Combining N-representability conditions on a budget: 4 electrons in 6 orbitals of the molecule C=C=BC#N with its C4–N bond stretched to 1.35 Å

The molecule C₃H₂BN (SMILES C=C=BC#N, with its heavy atoms numbered from the left), with its C4–N bond stretched from 1.15 to 1.35 Å. It lies in the yz plane. We keep 4 electrons in 6 localized RHF/6-31G orbitals, and freeze the other 28. Filled in the mean field: 1 = σ(C4–N), 2 = πx(C4–N). Empty: 3 = σ*(C4–N), 4 = πx*(C4–N), 5 = πy*(C4–N), 6 = px(B).

H = Σ h_pq E_pq + ½ Σ (pq|rs)(E_pq E_rs − δ_qr E_ps), where E_pq = a_p†a_q + b_p†b_q, and a and b annihilate up and down electrons. Our bounds are for this finite model, defined by these rounded integrals, with h_pq = h_qp, (pq|rs) = (qp|rs) = (rs|pq) and all others zero. All energies are in millihartree.
h11 = −2784, h22 = −1877, h33 = −1558, h44 = −1708, h55 = −1702, h66 = −780, h13 = 48, h24 = 57, h26 = 195, h46 = −69
(11|11) = 779, (11|22) = 517, (11|33) = 715, (11|44) = 555, (11|55) = 534, (11|66) = 249, (22|22) = 454, (22|33) = 508, (22|44) = 484, (22|55) = 442, (22|66) = 264, (33|33) = 707, (33|44) = 566, (33|55) = 543, (33|66) = 253, (44|44) = 554, (44|55) = 481, (44|66) = 248, (55|55) = 521, (55|66) = 273, (66|66) = 461
(12|12) = 57, (13|13) = 172, (14|14) = 28, (15|15) = 28, (16|16) = 7, (23|23) = 28, (24|24) = 157, (25|25) = 14, (26|26) = 28, (34|34) = 43, (35|35) = 44, (36|36) = 5, (45|45) = 20, (46|46) = 11, (56|56) = 2
(11|13) = −38, (11|24) = −30, (11|26) = −80, (11|46) = −13, (22|13) = −1, (22|24) = 1, (22|26) = −53, (22|46) = −12, (33|13) = −44, (33|24) = −33, (33|26) = −75, (33|46) = −12, (44|13) = −44, (44|24) = −50, (44|26) = −64, (44|46) = −4, (55|13) = 14, (55|24) = 14, (55|26) = −50, (55|46) = −17, (66|13) = 37, (66|24) = 58, (66|26) = 45, (66|46) = −14
(12|14) = −4, (12|16) = −18, (12|23) = 8, (12|34) = 45, (12|36) = −7, (13|24) = 125, (13|26) = 1, (13|46) = −32, (14|16) = −2, (14|23) = 27, (14|34) = −6, (14|36) = −9, (15|35) = 11, (16|23) = −5, (16|34) = −14, (16|36) = 4, (23|34) = 3, (23|36) = −10, (24|26) = 8, (24|46) = −36, (25|45) = 3, (25|56) = −4, (26|46) = 4, (34|36) = −5, (45|56) = −2

What is the best lower bound on the energy E of the lowest singlet that we can find, if the conditions that we add to P, Q and G may cost 1200 in all? The variational 2-RDM (two-electron reduced density matrix) lower bound, or bootstrap, is a semidefinite program. Its unknowns are the one- and two-body moments (expectation values), and it minimizes ⟨H⟩ under conditions that the true state meets. The moments that it finds, the minimizer, need not be those of any state. They can be taken real, and averaged over spin rotations and the changes of orbitals' signs that leave H unchanged. We start with the sum rules ⟨N⟩ = 4, ⟨E_pq N⟩ = 4⟨E_pq⟩ and ⟨S²⟩ = 0, and with ⟨O†O⟩ ≥ 0 for every O that removes two electrons (the P condition), adds two (Q) or moves one (G).

For orbital 1, say, n1 = E11, m1 = 2 − n1, S1 is its spin, and z1, s1 and d1 project on zero, single and double occupation. A configuration lists the number of electrons in each orbital. The upper bound comes from a trial state, here the lowest singlet eigenvector, at −6206.615. Its main configurations, with their weights rounded down, are 220000 93.1%, 200200 4.5%, 111100 1.0%, 022000 0.38%, 200101 0.34%, 210100 0.26%. Numbers are computed in floating point unless they are called proved. Proved bounds are rounded outwards. Unproved energies and gains can be off by 1 in their last digit, as we round them so that they add up. Working uses the printed numbers, an expectation value given without working uses the unrounded moments, and a 0 may be a small number rounded.

P, Q and G give −6208.862, which leaves a gap of 2.247. We show a few of the moments, rounded, in units of 10⁻⁵. We mostly pick ones that differ a lot from the trial state's, or that a test below depends on.
moment | meaning | trial state | minimizer
d3 | σ*(C4–N) doubly occupied | 455 | 557
m2 | holes in πx(C4–N) | 11435 | 12113
z1 | σ(C4–N) empty | 469 | 583
m1n3 | holes in σ(C4–N) times electrons in σ*(C4–N) | 2790 | 3246
m2n4 | holes in πx(C4–N) times electrons in πx*(C4–N) | 20371 | 21905
S1·S4 | spin correlation of σ(C4–N) and πx*(C4–N) | 256 | 364
E31E42 | electrons from σ(C4–N) to σ*(C4–N) and from πx(C4–N) to πx*(C4–N) | −17604 | −18259
Against the trial state, the minimizer changes the terms of H that move no electrons by +3.82. Among the others, it saves most on moving two electrons from σ(C4–N) and πx(C4–N) to σ*(C4–N) and πx*(C4–N) (−1.97), then a pair from πx(C4–N) to πx*(C4–N) (−1.97), then a pair from σ(C4–N) to σ*(C4–N) (−1.85).

Erdahl's T1 condition is ⟨O†O + OO†⟩ ≥ 0 for any sum O of products of three annihilators. The three-body terms cancel. T2 is like T1, but for products of a creator followed by two annihilators. The negative eigenvalues of the whole T1 matrix, over spin orbitals, add up to −1959 in those units, with most weight on products of the orbitals 234 (21%), 124 (20%), 123 (18%) and 134 (15%). Those of T2 add up to −15169, led by 2†24 (7%), 4†24 (6%), 2†23 (5%) and 2†12 (5%).

To find the numbered tests, we scan thousands of simple inequalities at the minimizer, and pick a few that it breaks, favouring short ones with a large estimated gain.

(1) The spin of πx*(C4–N) can couple to σ(C4–N) only while that holds one electron, and S1·S4 is −¾ in a singlet and ¼ in a triplet. So S1·S4 ≤ ¼ s1.
⟨¼ s1 − S1·S4⟩ = ¼(998) − 364 = −114.5, which is impossible. The trial state gives 8.3.

(2) The spin of σ*(C4–N) can't pair fully with σ(C4–N) and πx*(C4–N) at once. They have spin j ≤ 1, and its product with a spin ½ is at least −(j + 1)/2. So S3·(S1 + S4) ≥ −s3.
⟨s3 + S1·S3 + S3·S4⟩ = 956 + (−571) + (−536) = −151, which is impossible. The trial state gives 8.4.

(3) X = m1 − n3, or 2 less the electrons in σ(C4–N) and σ*(C4–N), takes integer values, so X² ≥ X.
⟨X⟩ = ⟨m1 − n3⟩ = 2165 − 2070 = 95
⟨X²⟩ = ⟨m1 + n3 + 2 z1 + 2 d3 − 2 m1n3⟩ = 2165 + 2070 + 2(583) + 2(557) − 2(3246) = 23
⟨½X(X − 1)⟩ = ½(23) − ½(95) = −36, which is impossible. The trial state gives 100.

(4) The spin of σ(C4–N) can't pair fully with πx(C4–N) and σ*(C4–N) at once. They have spin j ≤ 1. So S1·(S2 + S3) ≥ −s1.
⟨s1 + S1·S2 + S1·S3⟩ = 998 + (−556) + (−571) = −129, which is impossible. The trial state gives 7.2.

T2′ extends T2 by letting each of its two squares add its own single annihilators, on any of the same orbitals, to O. Braces limit O to some orbitals. Three sets in braces give the orbitals for each of O's three factors. Doublet or quartet limits O to that spin.
A condition's cost is its number of Lagrange multipliers: one for an equation or inequality, and r(r + 1)/2 for each spin block with r rows, which makes 2034 for P, Q and G. Its least eigenvalue is that of its matrix at the current minimizer, in the moments' units, with a row for each distinct product of operators. Its gain is the rise in the bound when we add it and solve again.
These are the candidates, each tried on its own. Some come from the tests. The others are of types drawn at random, with any orbitals picked from many choices for a large estimated gain, at this minimizer or at the one with another candidate added.
condition | cost | least eigenvalue | gain
(a) (1) alone | 1 | – | 0.056
(b) (3) for every choice of orbitals | 15 | – | 0.035
(c) T1 on {1,2,3,5} | 220 | −141 | 0.232
(d) T1 on {1,3,4,5} | 220 | −108 | 0.163
(e) T2′ on {2,3}†{1,4}{2,3} | 336 | −155 | 0.373
(f) T2′ on {1,4}†{2,3}{1,4,6} | 673 | −161 | 0.546
(g) doublet T1 on {2,3}{1,5,6}{1,2,4,5} | 703 | −145 | 0.797
(h) T1 on {1,2,3}{1,4,6}{2,3,4,6} | 721 | −230 | 0.685

Do the gains add? We try some pairs.
conditions | cost | sum of their gains | gain together
(a) and (b) | 16 | 0.091 | 0.092
(a) and (f) | 674 | 0.602 | 0.546
(a) and (g) | 704 | 0.853 | 0.830
(b) and (e) | 351 | 0.408 | 0.373
(b) and (g) | 718 | 0.832 | 0.797
(c) and (f) | 893 | 0.778 | 0.616
(c) and (h) | 941 | 0.917 | 0.837
(d) and (e) | 556 | 0.536 | 0.414
(d) and (f) | 893 | 0.709 | 0.574
(e) and (f) | 1009 | 0.919 | 0.736
(f) and (h) | 1394 | 1.231 | 0.988
(g) and (h) | 1424 | 1.482 | 1.093
Of these pairs, (g) and (h) overlap most, by 0.389. No pair gains much more than its parts.

These are all the combinations that fit the budget and leave no room for another candidate.
conditions | cost | sum of their gains | gain together
(a), (b), (c), (d) and (e) | 792 | 0.859 | 0.498
(a), (b), (c), (d) and (f) | 1129 | 1.032 | 0.618
(a), (b), (c), (d) and (g) | 1159 | 1.283 | 0.830
(a), (b), (c), (d) and (h) | 1177 | 1.171 | 0.936
(a), (b), (e) and (f) | 1025 | 1.010 | 0.736
(a), (b), (e) and (g) | 1055 | 1.261 | 0.830
(a), (b), (e) and (h) | 1073 | 1.149 | 0.877
We keep (a), (b), (c), (d) and (h). Adding up the separate gains would have chosen (a), (b), (c), (d) and (g), and lost 0.106.

The gap is now 1.311. What is still wrong with the minimizer? The unit is now 10⁻⁴.
moment | meaning | trial state | minimizer
d5 | πy*(C4–N) doubly occupied | 4 | 10
n5 | electrons in πy*(C4–N) | 8 | 23
m2n5 | holes in πx(C4–N) times electrons in πy*(C4–N) | 8 | 33
S2·S5 | spin correlation of πx(C4–N) and πy*(C4–N) | 0 | −7
E31E42 | electrons from σ(C4–N) to σ*(C4–N) and from πx(C4–N) to πx*(C4–N) | −1760 | −1855
Against the trial state, the minimizer changes the terms of H that move no electrons by +1.96. Among the others, it saves most on moving two electrons from σ(C4–N) and πx(C4–N) to σ*(C4–N) and πx*(C4–N) (−2.02).

The negative eigenvalues of T1 add up to −53, led by 113 (14%), 224 (13%), 124 (10%) and 223 (9%). Those of T2 add up to −645, led by 4†24 (6%), 2†14 (4%), 2†24 (4%) and 3†13 (4%).

(5) An odd number of electrons in πx(C4–N) leaves a net spin. With Y = m2 − 1 and T = S2 + 2 S5, Y + 2Tz is odd, so its square is at least 1, and averaging over rotations gives 3Y² + 4T² ≥ 3.
⟨Y²⟩ = ⟨1 − m2 + 2 z2⟩ = 10000 − 1168 + 2(514) = 9860
⟨T²⟩ = ⟨¾ s2 + 3 s5 + 4 S2·S5⟩ = ¾(139) + 3(2) + 4(−7) ≈ 82
⟨3Y² + 4T² − 3⟩ = 3(9860) + 4(82) − 30000 = −92, which is impossible. The trial state gives 0.

(6) The spin of πy*(C4–N) can't pair fully with πx(C4–N) and px(B) at once. They have spin j ≤ 1. So S5·(S2 + S6) ≥ −s5.
⟨s5 + S2·S5 + S5·S6⟩ = 2 + (−7) + 0 = −5, which is impossible. The trial state gives 0.

Leaving out each addition in turn would lose 0.090, 0.000, 0.018, 0.006 and 0.633. So (3) for every choice of orbitals could now be dropped. For comparison, P, Q and G would leave 0.841 with all of T1 at a cost of 2695, or 0.036 with all of T2′ at a cost of 30201.

For the conditions that we kept, the Lagrange multipliers write H as a constant plus terms with nonnegative expectation values (a sum-of-squares certificate, too long to print). Rounding them and the trial state, checking in exact arithmetic and rounding the result outwards proves −6207.926 ≤ E ≤ −6206.614.
Evaluating the certificate in the trial state shows where the remaining gap is, rounded so as to add up: 0.352 in P, 0.060 in Q, 0.568 in G, 0.033 in (1), 0.089 in T1 on {1,2,3,5}, 0.032 in T1 on {1,3,4,5} and 0.177 in T1 on {1,2,3}{1,4,6}{2,3,4,6}. The other condition has under 0.001.